Band bottom of a hexagonal array of quantum dots with space group P3̄1m

A particle in the infinite continuum has H = −∇²/(4π²) + V. The cell is spanned by two unit vectors 120° apart and a perpendicular one of length 1. With centres in fractional coordinates, V = −6 in balls of radius 0.12 centred at (0, 0.3, 0.65), (0, 0.7, 0.35), (0.3, 0, 0.65), (0.3, 0.3, 0.35), (0.7, 0, 0.35) and (0.7, 0.7, 0.65); and V = 0 elsewhere. Bound its least energy E₀.

Bounds are rounded outwards (lower ones down, upper ones up), and each term in a sum's upper bound is rounded up. Percentage widths come from the printed numbers.

The balls fill f = 6×(4π/3)×0.12³/(√3/2) ≈ 0.05015 of the cell. So ⟨V⟩ ≈ −0.3009, its variance is σ² ≈ 1.715, and −6 ≤ E₀ ≤ −0.300. Wave vectors are listed in the reciprocal basis, so exp(2πi G·r) is periodic for integers G = (h, j, l), and |G|² = (4/3)[h² + hj + j² + 0.75l²]. The ground state is periodic, and every wave but the constant has kinetic energy t = |G|² ≥ 1. Temple's bound fails, since 1 − 6 doesn't exceed ⟨V⟩. Capping all those t at 1 lowers H to 1 + V minus the projector on the constant. So E is a lower bound if 1 + V − E is positive, with harmonic mean at least 1. At E = −5.06 that mean is 1/(0.05015/0.06 + 0.94985/6.06) ≈ 1.0075.

The Fourier coefficients are V(G) = V f F S, where F = 3(sin x − x cos x)/x³ at x = 2π|G| × radius, and S is the mean of exp(−2πi G·r) over the centres. Let w sum |V(G)|² over a set of equivalent G, so that by Parseval the w total σ². Off the constant, H ≥ t − 6, so by the Schur complement any E below −5 with Σ w/(t − 6 − E) ≤ ⟨V⟩ − E is a lower bound. Try E = −5.013, with F and w calculated from unrounded values:

G | count | t | x | F | S | w | w/(t − 0.987) ≤
(0, 0, 1) | 2 | 1 | 0.75 | 0.944 | −0.588 | 0.055781 | 4.2909
(1, 0, 0) | 6 | 4/3 | 0.87 | 0.926 | 0.127 | 0.007554 | 0.0219
(1, 0, 1) | 12 | 7/3 | 1.15 | 0.873 | −0.075 | 0.00464 | 0.0035
(1, 1, 0) | 6 | 4 | 1.51 | 0.790 | −0.476 | 0.0768 | 0.0255
(0, 0, 2) | 2 | 4 | 1.51 | 0.790 | −0.309 | 0.0108 | 0.0036
(2, −1, 1) | 6 | 5 | 1.69 | 0.743 | −0.392 | 0.0461 | 0.0115
(1, 1, 1) | 6 | 5 | 1.69 | 0.743 | 0.951 | 0.2713 | 0.0677
(2, 0, 0) | 6 | 16/3 | 1.74 | 0.728 | −0.206 | 0.0122 | 0.0029
(1, 0, 2) | 12 | 16/3 | 1.74 | 0.728 | −0.039 | 0.000891 | 0.0003

The remaining 1.229, or 72% of σ², has t ≥ 19/3 and adds at most 0.2299. The total, 4.6577, is under ⟨V⟩ − E ≥ 4.7121, so E₀ ≥ −5.013, which beats −5.06.

In real space, cut out a ball of radius 0.212 around each dot, with a free (Neumann) wall, which can only lower the energy. These don't overlap, and H ≥ 0 between them. At E = −1.564 the radial solution sin(qr)/r has q ≈ 13.2335, no node, and u′/u ≈ −8.561 at r = 0.12. The outer solution, with decay rate 7.858 and no slope at the wall, has the lower value −8.564 there. Joined, they make a positive u with Hu ≥ Eu, so E₀ ≥ −1.564, which is better than −5.013.

Now keep all waves below t = Λ, and write [g] for a function's matrix in them. Schur's bound subtracts ([V²] − [V]²)/(Λ − 6 − E) from [V]. Capping the kinetic energy at Λ replaces [V] by [1/(Λ + V − E)]⁻¹ − Λ + E, since a positive g is at least [1/g]⁻¹. Either way, E is a lower bound if t plus that matrix has no eigenvalue below E.

waves | Λ | Ritz (upper) | Schur | capped | width/(⟨V⟩ − E₀) | time
1 | 1 | −0.30 | −5.35 | −5.06 | 944% | 6 ms
21 | 4 | −0.35 | −3.34 | −2.65 | 456% | 8 ms
59 | 19/3 | −0.50 | −2.32 | −1.63 | 224% | 14 ms
145 | 12 | −0.64 | −1.20 | −1.01 | 73% | 44 ms
405 | 25 | −0.791 | −0.880 | −0.865 | 15% | 0.3 s
1057 | 44 | −0.805 | −0.839 | −0.837 | 6.3% | 2.7 s

So −0.837 ≤ E₀ ≤ −0.805. The table's percentages take ⟨V⟩ − E₀ as 0.5041. From 145 waves on, the width falls about as Λ^−1.9. The Ritz state has kinetic energy 0.90, and 29% of its weight in the balls, which fill 5.0%.

Second-order perturbation theory has Σw/t ≈ 0.0558 + 0.0057 + 0.0020 + 0.0192 + 0.0027 + 0.0092 + 0.0543 + 0.0023 + 0.0002, plus at most 0.1941. Its energy, in [−0.647, −0.452], is provably too high.

At other strengths:

V scaled by | ⟨V⟩ | capped, one wave | E₀ from 405 waves
−1 | 0.301 | 0.043 | [0.1626, 0.1690]
0.25 | −0.075 | −0.622 | [−0.0936, −0.0920]
1 | −0.301 | −5.060 | [−0.865, −0.791]
4 | −1.204 | −23.053 | [−14.5, −12.6]